The transverse-field Ising model on a polyhedron of 16 triangles and 1 quadrilateral, at Γ = 1

With Pauli matrices on 11 sites, H = C − Γ Σ Xᵢ and C = Σ J ZᵢZⱼ over 26 bonds:
J = −1 on the path 1–2–…–11, 1–3, 1–4, 2–4, 2–5, 2–10, 3–7, 3–8, 4–6, 4–7, 5–10, 5–11, 6–11, 7–11, 8–10, 8–11, 9–11
Bound the lowest energy E₀.

Bounds are rounded outwards (lower ones down, upper ones up), and the values g(b) are rounded down before they are summed. Errors come from the printed bounds.

C is least, −26, in 2 configurations, such as all up. So −26 − 11×1 = −37 ≤ E₀ ≤ −26. Give each site half of its bonds' energy, of size at most ½Σ|J|. Xᵢ anticommutes with that, so E₀ ≥ −2×√(1² + 1.5²) − √(1² + 2²) − 6×√(1² + 2.5²) − 2×√(1² + 3²) ≥ −28.322.

No off-diagonal element is positive, so E₀ ≥ min Hψ/ψ over configurations, for any ψ > 0 (Barta). Take ψ = r^(C/2) with r = 0.677. If flipping site i raises C by 2bᵢ, then Hψ/ψ = Σ g(bᵢ) with g(b) = −b/2 − 0.677ᵇ, which is at least −3.097 at b = 6, −2.643 at 5, −2.211 at 4, −1.811 at 3, −1.459 at 2, −1.177 at 1, −1 at 0, −0.978 at −1, −1.182 at −2, −1.723 at −3, −2.761 at −4, −4.532 at −5, −7.387 at −6. The worst configuration at each value of C:
C | configurations | down spins of the worst | Hψ/ψ
−26 | 2 | {} | 2g(6) + 6g(5) + g(4) + 2g(3) ≥ −27.885
−20 | 4 | {1} | g(6) + 4g(5) + 2g(4) + 3g(3) + g(−3) ≥ −25.247
−18 | 2 | {6} | 4g(5) + 2g(4) + 4g(3) + g(−4) ≥ −24.999
−16 | 12 | {2} | g(6) + 2g(5) + 2g(4) + 4g(3) + g(1) + g(−5) ≥ −25.758
−14 | 14 | {4} | g(6) + 2g(5) + 5g(3) + g(2) + g(1) + g(−6) ≥ −27.461
−12 | 20 | {1,6} | 2g(5) + g(4) + 5g(3) + g(2) + g(−3) + g(−4) ≥ −22.495
−10 | 52 | {1,8} | g(5) + 3g(4) + 3g(3) + 2g(1) + g(−3) + g(−5) ≥ −23.318
−8 | 88 | {4,9} | g(4) + 6g(3) + g(2) + g(1) + g(−3) + g(−6) ≥ −24.823
−6 | 148 | {2,8} | 3g(4) + 2g(3) + 4g(1) + 2g(−5) ≥ −24.027
−4 | 188 | {4,8} | g(4) + 3g(3) + g(2) + 4g(1) + g(−5) + g(−6) ≥ −25.73
−2 | 226 | {1,2,3,5…10} | 4g(3) + 4g(1) + g(0) + 2g(−6) ≥ −27.726
0 | 300 | {1,5,7} | 3g(3) + g(2) + 2g(1) + 2g(0) + g(−3) + 2g(−5) ≥ −22.033
2 | 342 | {2,6,8} | 2g(2) + 6g(1) + g(−4) + 2g(−5) ≥ −21.805
4 | 332 | {1,2,3,5…9} | g(3) + 4g(1) + g(0) + 2g(−1) + g(−3) + g(−4) + g(−6) ≥ −21.346
6 | 230 | {1,5,7,9} | 4g(1) + 3g(0) + 2g(−3) + 2g(−5) ≥ −20.218
8 | 80 | {1,2,5,7,9} | g(1) + 2g(0) + 4g(−1) + g(−2) + 2g(−3) + g(−5) ≥ −16.249
10 | 8 | {1,2,5…9} | g(0) + 6g(−1) + 2g(−3) + 2g(−4) ≥ −15.836
So Barta's bound is E₀ ≥ −27.885.

The eigenvector certifies −27.22416 ≤ E₀ ≤ −27.22415. It has mean X ≈ 0.22, and weight ≈ 0.86 on the 2 minima of C. Optimized Barta and Rayleigh bounds, with sizes counted after symmetry, and errors from that upper end relative to the 1.22415 that it gains below −26:
  log ψ ∝ C (1 parameter): −27.867 (53%) and −27.030 (16%)
  a weight per bond (9 parameters): −27.401 (14%) and −27.059 (13%)
  + ZᵢZⱼ at distance 2 (18 parameters): −27.303 (6.4%) and −27.182 (3.4%)
  + all ZᵢZⱼ (20 parameters): −27.293 (5.6%) and −27.186 (3.1%)
  + any function of each bᵢ (33 parameters, 0.4 s): −27.2263 (0.18%) and −27.22337 (0.064%)
Minimizing ⟨H⟩ subject only to ⟨O†O⟩ ≥ 0 needs no enumeration. It gives −27.374 (12%; 65 moments) with O spanned by 1 and single Paulis, −27.374 (12%; 190 moments) with bond ZZ too and −27.2269 (0.22%; 1494 moments, 3 s) with all bond strings.

The two simple lower bounds at other fields, each retuned:
Γ | anticommutation ≥ | r | Barta ≥ | E₀ ≤
0.25 | −26.16 | 0.53 | −26.17 | −26.07
3 | −42.23 | 0.8316 | −40.03 | −37.33
10 | −113.15 | 0.9479 | −111.56 | −110.73